Two bosons in a one-dimensional trap with a point barrier

Two identical bosons A of mass 1 move on a continuous line, each in a harmonic trap with ħ = ω = 1, at whose centre sits a fixed point barrier B. Pairs repel by gδ(x − x′), with g(AA) = 1 and g(AB) = 1. E is the third level of odd parity.

Bounds are rounded outwards (lower ones down, upper ones up). Gaps come from the printed numbers.

In mass-scaled coordinates this is a plane oscillator, where a pair of reduced mass μ makes a δ line of strength γ = g√μ: 1√(1/2) = 0.70711 for AA and 1√1 = 1.0000 for AB. Each ordering fills a wedge of angle φ, with cos²φ = (1/2) × 1/1² = 1/2 (45.00°) for AAB and φ = 90° for ABA. Free levels are 2, 4, 4, 6, 6, 6, 8, 8, …, and hard cores on all three pairs give 3 + 180°/45.00° in AAB, so 4 ≤ E ≤ 7.

In the free states with (3, 0) and (1, 2) quanta along and across AA, √π V = 0.70711 × [[1, 0], [0, 1/2]] + 2 × 1.0000 × [[5/16, 0.1083], [0.1083, 7/16]] ≈ [[1.332, 0.217], [0.217, 1.229]], with eigenvalues 1.057 and 1.504, so first order estimates 4 + 1.504/√π = 4.849.

Weinstein weakens each line by letting it act on only n Hermite modes. With G their free resolvent, each negative eigenvalue of 1/γ + G(ε) is a level lifted above ε. Take ε = 4.26 and the mode x exp(−x²/2), which leaves 2.76 for the motion across. On one line G = Γ(−1.13)/2Γ(−0.63) = −0.9761. Between lines whose directions differ by θ, √π G = Σⱼ C(2j, j) 4⁻ʲ cos²ʲ⁻¹θ (cos²θ − 2j sin²θ)/(2j + 2 − ε):
AA and AB, θ = 45.00°: √(1/2) × [−1/2.26 + (1/4)/0.26 − (9/32)/1.74 − (25/128)/3.74 − (245/2048)/5.74 + …], so the whole series gives G = 0.1069
AB and the other AB, θ = 180° − 90.00°: G = 0 at a right angle.
On AA and the normalized sum of the AB modes (whose coupling to AA gains √2), 1/γ + G = [[1.4142 − 0.9761, 0.1512], [0.1512, 1.0000 − 0.9761 + 0]], with eigenvalues −0.025 and 0.487. Of three free levels under 4.26, two can stay, so E ≥ 4.26. At 4.31, [[0.623, 0.066], [0.066, 0.209]] lifts zero of three, too few.

Rayleigh–Ritz with polynomials in each wedge's polar coordinates gives upper bounds. Gaps are relative to the shift from 4, about 0.693.
n | trial functions | lower | upper | gap | time
1 | hard cores | 4.26 | 7.00 | 395% | 70 ms
2 | 12 | 4.67 | 5.24 | 82% | 80 ms
4 | 40 | 4.69225 | 4.69301 | 0.11% | 0.097 s
8 | 84 | 4.692913 | 4.692992 | 0.011% | 0.14 s
16 | 180 | 4.692980 | 4.692992 | 0.0017% | 0.30 s
32 | 288 | 4.6929900 | 4.6929918 | 0.00026% | 0.73 s
So 4.6929900 ≤ E ≤ 4.6929918. Eight modes give 4.392 without AA (whose trial ⟨V⟩ is 0.265) and 4.306 without AB (whose trial ⟨V⟩ is 0.299).

The same methods enclose the other low levels of this symmetry.
level | free | bounds (lower at n = 8) | all cores hard
lowest | 2 | [2.777269, 2.777294] | 1 + 180°/45.00° ≈ 5.000 in AAB
second | 4 | [4.418399, 4.418400] | 1 + 360°/90.00° ≈ 5.000 in ABA
fourth | 6 | [6.352320, 6.352321] | 3 + 360°/90.00° ≈ 7.000 in ABA
fifth | 6 | [6.533666, 6.533669] | 5 + 180°/45.00° ≈ 9.000 in AAB
sixth | 6 | [6.63462, 6.63480] | 1 + 360°/45.00° ≈ 9.000 in AAB

Scaling all couplings:
g(AA), g(AB) | lower at n = 16 | upper
0.1, 0.1 | 4.0829554 | 4.0829555
0.5, 0.5 | 4.3815952 | 4.3815975
2, 2 | 5.164173 | 5.164208
10, 10 | 6.382563 | 6.382585